Model of an ion on its third red and first blue sidebands with a Kerr term: bounds on ⟨a†a⟩

A doublet (σz = ±1, σ₊ = σ₋† = |↑⟩⟨↓|) couples to an untruncated oscillator a. In units of a's quantum,
H = a†a + 1.5σz + 0.1a†²a² + 0.05(a³σ₊ + a†³σ₋) + (a†σ₊ + aσ₋).
Enclose ⟨a†a⟩ in the lowest of the states that H connects to |0,↓⟩ (no quanta).

Bounds are rounded outwards (lower ones down, upper ones up), and pivots are rounded down. Widths come from the printed numbers.

a³σ₊ annihilates |0,↓⟩, and a†σ₊ and a†³σ₋ alternately generate |0,↓⟩, |1,↑⟩, |4,↓⟩, |5,↑⟩, |8,↓⟩, …. In this chain d(n) = ⟨n|H|n⟩ and β(n) = ⟨n−1|H|n⟩², counting sites from 0.
|4j,↓⟩: d(2j) = 4j − 1.5 + 0.1(4j)(4j−1) = 1.6j² + 3.6j − 1.5, β(2j) = 0.0025(4j)(4j−1)(4j−2).
|4j+1,↑⟩: d(2j+1) = (4j+1) + 1.5 + 0.1(4j+1)(4j) = 1.6j² + 4.4j + 2.5, β(2j+1) = 4j+1.
Thus d = −1.5, 2.5, 3.7, 8.5, 12.1, 17.7, 23.7, 30.1, … and β = 0, 1, 0.06, 5, 0.84, 9, 3.3, 13, ….

The lowest state is a trial state for H + εa†a, whose lowest level therefore obeys E(ε) ≤ E(0) + ε⟨a†a⟩. So E(0) is needed from above, and E(±ε) from below. The state ψ = (200, −47, 2, −1) has Σψ² = 42214 and Σdψ² = −60000 + 5522.5 + 14.8 + 8.5 = −54454.2, and the links subtract 2(9400√1 + 94√0.06 + 2√5) ≥ 18854.9, so ⟨H⟩ ≤ (−54454.2 − 18854.9)/42214 ≤ −1.7366. Its own value of a†a, (2209 + 16 + 5)/42214 ≈ 0.0528, is no bound.

For ε = 0.05, d(2j) = 1.6j² + 3.8j − 1.5 and d(2j+1) = 1.6j² + 4.6j + 2.55. For any weight q > 0, a link can lower the energy by at most qψ(n)² + (β/q)ψ(n−1)², by a completed square. So H ≥ diag R, with R(n) = d(n) − q(n) − β(n+1)/q(n+1) and q(0) = 0. The weights q(2j) = 0.1(4j)(4j−1) and q(2j+1) = 2(4j+1) give
R(2j) = 1.6j² + 3.8j − 1.5 − 0.1(4j)(4j−1) − 0.5 = 4.2j − 2,
R(2j+1) = 1.6j² + 4.6j + 2.55 − 2(4j+1) − 0.025(4j+2) = 1.6j² − 3.5j + 0.5.
Beyond site 3, R(n) ≥ R(5) = −0.1 ≥ x = −1.7342, so there the pivots of H − x, eliminated inwards by p(n) = d(n) − x − β(n+1)/p(n+1), are at least q(n). From q(4) = 5.6, rounding down:
p(3): 10.4842 − 0.84/5.6 → 10.3342
p(2): 5.6342 − 5/10.3342 → 5.1503
p(1): 4.2842 − 0.06/5.1503 → 4.2725
p(0): 0.2342 − 1/4.2725 → 0.0001
All are positive, so E(0.05) ≥ −1.7342.

For ε = −0.05, d(2j) = 1.6j² + 3.4j − 1.5 and d(2j+1) = 1.6j² + 4.2j + 2.45. The same q gives R(2j) = 3.8j − 2 and R(2j+1) = 1.6j² − 3.9j + 0.4. Beyond site 3, R(n) ≥ R(5) = −1 ≥ x = −1.7396, and from q(4) = 5.6:
p(3): 9.9896 − 0.84/5.6 → 9.8396
p(2): 5.2396 − 5/9.8396 → 4.7314
p(1): 4.1896 − 0.06/4.7314 → 4.1769
p(0): 0.2396 − 1/4.1769 → 0.0001
So E(−0.05) ≥ −1.7396.

Hence ⟨a†a⟩ ≥ (−1.7342 + 1.7366)/0.05 = 0.048 and ⟨a†a⟩ ≤ (−1.7366 + 1.7396)/0.05 = 0.06. With more digits in the energies, and ⟨a†a⟩ ≈ 0.0536 as the scale:
last site kept | ε | lower | upper | width/⟨a†a⟩
1 | ±0.1 | 0.02 | 4.14 | 77
1 | ±0.01 | −0.22 | 0.33 | 10
1 | ±0.001 | −2.62 | 2.73 | 100
3 | ±0.1 | 0.0524 | 0.0549 | 0.047
3 | ±0.01 | 0.05339 | 0.05382 | 0.0080
3 | ±0.001 | 0.0526 | 0.0546 | 0.037
5 | ±0.1 | 0.0524 | 0.0549 | 0.047
5 | ±0.01 | 0.05348 | 0.05373 | 0.0047
5 | ±0.001 | 0.053591 | 0.053616 | 4.7e-4

The curvature −E″(0) ≈ 0.024 adds about 0.024|ε| to the width at small ε, while errors in the energies are divided by |ε|. From the row with last site 5 and ε = ±0.001, 0.053591 ≤ ⟨a†a⟩ ≤ 0.053616.